Coupled CH₃ tops in isobutyraldehyde

In isobutyraldehyde (SMILES CC(C)C=O), with the dihedral H–C–C–O near 115°, top 1 is a CH₃ on C and top 2 a CH₃ on C, with top 1 nearer to the O atom. Let φᵢ be top i's angle from the potential's minimum, right-handed about the bond that points out to it. With pᵢ = −i∂/∂φᵢ, yᵢ = 1 − cos 3φᵢ and sᵢ = sin 3φᵢ, the model on the torus is, in cm⁻¹,

H = 5.41p₁² + 5.47p₂² − 0.12p₁p₂ + 476y₁ + 554y₂ + 58y₁y₂ − 65s₁s₂.

The potential was fitted to MP2/def2-TZVP energies of relaxed structures (rms error 10 cm⁻¹), and the kinetic terms come from the moments of inertia; the rounded numbers define H. Each pᵢ is conserved modulo 3. Let E(σ₁,σ₂) be the lowest level with pᵢ ≡ σᵢ, and bound E(0,0), E(1,0), E(0,1), E(1,1) and E(1,−1) well enough to order them. All claims are about this model, not about experiment.

Bounds, including derived ones and the separated tops' levels, are rounded outwards (lower ones down, upper ones up), unless marked ≈. The percentage comes from the printed numbers.

First separate the tops, using −0.12p₁p₂ ≥ −0.06(p₁² + p₂²), 58y₁y₂ ≥ 0 and −65s₁s₂ ≥ −32.5(s₁² + s₂²). Then H ≥ h₁ + h₂, with h₁ = 5.35p₁² + 476y₁ − 32.5s₁² and h₂ = 5.41p₂² + 554y₂ − 32.5s₂². Plane waves with a bounded tail give their two lowest levels from below: h₁ has 97.669 and 288.85 for σ = 0, and 97.669 and 288.848 for σ = ±1; h₂ has 107.094 and 316.772 for σ = 0, and 107.094 and 316.771 for σ = ±1. The sum of the two tops' lowest levels bounds a sector's lowest level. The smaller sum with one top excited, β, bounds its next level.

sector | separable bound | β
(0,0) | 204.763 | 395.944
(1,0) | 204.763 | 395.942
(0,1) | 204.763 | 395.944
(1,1) | 204.763 | 395.942
(1,−1) | 204.763 | 395.942

Against the upper bound E(0,0) ≤ 218.540842 found below, this is 13.8 too low (6.3% of E(0,0), in 400 ms), whereas the product state closest to the last Ritz vector below gives E(0,0) ≤ 218.82, 0.28 higher. Switching on one coupling at a time (uncertified), −0.12p₁p₂ moves the level by −0.0032 and leaves a slack of 1.2; 58y₁y₂ moves the level by 0.69 and leaves a slack of 0.69; −65s₁s₂ moves the level by −0.34 and leaves a slack of 12.

In waves with pᵢ = σᵢ + 3kᵢ, the diagonal is the kinetic energy plus 1088, and the elements for a step in (p₁, p₂) are −267 for ±(3, 0), −306 for ±(0, 3), 30.75 for ±(3, 3) and −1.75 for ±(3, −3). Keep |kᵢ| ≤ M. The Ritz vector's mean and variance, evaluated exactly, go into Temple's inequality with β. In the table it first beats the separable bound at M = 3, where it is 219.970 − 1537.7/(395.944 − 219.970) ≈ 211.23 for E(0,0). Differences between sectors are taken before the levels' bounds are rounded.

M | E(0,0) | E(1,0) − E(0,0) | E(0,1) − E(0,0) | E(1,1) − E(1,−1) | time
1 | [−1230, 354] | [−1756, 1588] | [−1765, 1588] | [−1987, 1996] | 10 ms
2 | [155, 237] | [−85, 84] | [−85, 84] | [−91, 92] | 20 ms
3 | [211.2, 220.0] | [−10, 9] | [−10, 10] | [−12, 12] | 30 ms
4 | [218.10, 218.60] | [−0.6, 0.6] | [−0.7, 0.6] | [−0.8, 0.8] | 60 ms
5 | [218.528, 218.542] | [−0.018, 0.015] | [−0.022, 0.015] | [−0.027, 0.027] | 90 ms
6 | [218.54063, 218.54086] | [−0.00025, 0.00027] | [−0.00039, 0.00025] | [−0.00049, 0.00049] | 100 ms
7 | [218.540839, 218.540842] | [3.67×10⁻⁵, 4.15×10⁻⁵] | [0.78×10⁻⁵, 1.45×10⁻⁵] | [−6×10⁻⁶, 6×10⁻⁶] | 100 ms
8 | [218.540841, 218.540842] | [3.9402×10⁻⁵, 3.9431×10⁻⁵] | [1.2221×10⁻⁵, 1.2266×10⁻⁵] | [−3.6×10⁻⁸, 3.6×10⁻⁸] | 200 ms
9 | [218.540841, 218.540842] | [3.9418×10⁻⁵, 3.9419×10⁻⁵] | [1.2252×10⁻⁵, 1.2253×10⁻⁵] | [−1.6×10⁻¹⁰, 1.6×10⁻¹⁰] | 300 ms
10 | [218.540841, 218.540842] | [3.9418×10⁻⁵, 3.9419×10⁻⁵] | [1.2252×10⁻⁵, 1.2253×10⁻⁵] | [−2.37×10⁻¹², −1.42×10⁻¹²] | 300 ms
11 | [218.540841, 218.540842] | [3.9418×10⁻⁵, 3.9419×10⁻⁵] | [1.2252×10⁻⁵, 1.2253×10⁻⁵] | [−1.9006×10⁻¹², −1.8985×10⁻¹²] | 400 ms
12 | [218.540841, 218.540842] | [3.9418×10⁻⁵, 3.9419×10⁻⁵] | [1.2252×10⁻⁵, 1.2253×10⁻⁵] | [−1.8996×10⁻¹², −1.8995×10⁻¹²] | 600 ms

The sign of E(1,0) − E(0,0) is fixed at M = 7, the sign of E(0,1) − E(0,0) is fixed at M = 7 and the sign of E(1,1) − E(1,−1) is fixed at M = 10. The last row's bounds also put E(1,0) − E(0,1) in [2.7165×10⁻⁵, 2.7166×10⁻⁵] and E(1,1) − E(1,0) in [1.2252×10⁻⁵, 1.2253×10⁻⁵], so the order in isobutyraldehyde is E(0,0) < E(0,1) < E(1,0) < E(1,1) < E(1,−1). The splitting E(1,0) − E(0,0) is 1.1817 to 1.1818 MHz. For independent tops the splittings would add; here the mean of E(1,±1) departs from that by an amount in [4.86×10⁻¹², 4.87×10⁻¹²]. Alone, and uncertified, −0.12p₁p₂ would make E(1,1) − E(1,−1) equal to −1.7×10⁻¹², and −65s₁s₂ to 5.8×10⁻¹⁴.

Gaps and ratios use the printed bounds unless stated. Intermediate decimals and uncertified values are each rounded from full precision. The conclusions use the row M = 12.